One electron on the bare nuclei of dimethyl disulfide

The 10 nuclei of C₂H₆S₂ are fixed by this idealized Z-matrix, in bohr and degrees:
C1
S2 C1 3.4
S3 S2 3.9 C1 102
C4 S3 3.4 S2 102 C1 −85
H5 C1 2.05 S2 109 S3 180
H6 C1 2.05 S2 111 S3 60
H7 C1 2.05 S2 111 S3 −60
H8 C4 2.05 S3 111 S2 −60
H9 C4 2.05 S3 111 S2 60
H10 C4 2.05 S3 109 S2 180
One nonrelativistic electron in ℝ³ has H = −½Δ − Σ Zᵢ/rᵢ in atomic units. We enclose the deepest levels of this ion, C₂H₆S₂⁴⁹⁺.

Bounds are rounded outwards (lower ones down, upper ones up). Percentages come from the printed numbers.

Near a nucleus Z, the other 9 attract by Φ + U₁ + U₂ + …, where the multipole Uₗ has the angular mean square (Mₗrˡ)²/(2l+1), so M₁ is the field. Its 1s level should be near e = −Z²/2 − Φ. Distances are shown rounded, but all sums use them unrounded.
S2 and S3: Φ = 6/3.4 + 16/3.9 + 6/5.68 + 1/4.51 + 2×1/4.56 + 2×1/5.95 + 1/7.54 ≈ 8.053, so e ≈ −136.053. The fields at S2, 1.1 from S3, 0.52 from C1, 0.19 from C4, 0.049 from H5 and 5 more, combine to M₁ = 1.30; M₂ = 0.259 and M₃ = 0.096.

Cutting space into disjoint balls and their exterior, with Neumann conditions, lowers every level. For a nucleus alone in a ball of radius d, the slopes of hydrogen's regular s and p solutions at Zd give floors, in units of Z²: S (d = 0.9) has its first two levels above −0.501×256 and −0.127×256; C (d = 0.7) has no level under −0.522×36; H (d = 0.6) has no level under −2.557. In S2's ball the others attract by at most Σ Z/(distance − 0.9) ≈ 6/2.5 + 16/3 + 6/4.78 + 1/3.61 + 2×1/3.66 + 2×1/5.05 + 1/6.64, which rounds up to 10.4. The exterior's potential is harmonic, so it is lowest on some ball's surface. For each ball, here are that attraction, the floors under its first two levels, and the floor under the potential on its surface.
ball | others | first | second | surface
C1, C4 | 12.8 | −31.6 | – | −21.4
S2, S3 | 10.4 | −138.7 | −43.0 | −28.2
H6 (the worst H) | 13.5 | −16.1 | – | −15.2
So at most 2 levels lie under ρ = −43, set by S2's second level, and the ground energy is at least −138.7, against −1250 for the united atom. The balls tried give no ρ a full hartree above the 1s levels of C, so those aren't enclosed.

With that count, Temple's lower bound lies about σ²/(−43 − e) under the energy of a trial function with variance σ². A plain 1s has σ² ≈ M₁²/Z² + 9M₂²/2Z⁴ + 45M₃²/Z⁶. The factor 1 + Σ Uₗ(1/(lZ²) + r/((l+1)Z)), over l ≤ L, cancels those multipoles and gains about 9M₁²/4Z⁴ + 15M₂²/2Z⁶ + 525M₃²/8Z⁸.
S2 and S3: σ² ≈ 1.30²/256 + 0.259²/14564 + 0.096²/372827 ≈ 0.0066, and with every remainder bounded it is at most 0.0067, costing 0.0067/93.1 = 7.2×10⁻⁵. Polarizing gains 5.8×10⁻⁵ + 3.0×10⁻⁸ + 1.4×10⁻¹⁰, and leaves σ² ≤ 4.9×10⁻⁶, 5.1×10⁻⁸, 2.5×10⁻⁸ for L = 1, 2, 3.

Lehmann's method treats the 2 functions together: if (H−λ)(H−ρ) is negative on the span of m of them, m levels lie between λ and ρ. Terms between sites are bounded by Cauchy–Schwarz. This and Ritz's upper bounds take 0.2 s of interval arithmetic. The table has each level's enclosure without polarization, its widths before rounding as L grows, and the best enclosure.
level | near | L=0 | widths at L=1, 2, 3 | best | width/Φ
1 | S2/S3 | [−136.053095, −136.053023] | 5×10⁻⁸, 5×10⁻¹⁰, 2×10⁻¹⁰ | [−136.053081822, −136.053081821] | 1×10⁻⁸%
2 | S2/S3 | [−136.053095, −136.053023] | 5×10⁻⁸, 5×10⁻¹⁰, 2×10⁻¹⁰ | [−136.053081822, −136.053081821] | 1×10⁻⁸%

S2 and S3, 3.9 apart, have an element of H − e of at most 2×10⁻¹⁴ between their functions. Levels 1 and 2 aren't resolved, and differ by at most 1.0×10⁻⁹. The balls' −138.7 was 1.9% too low.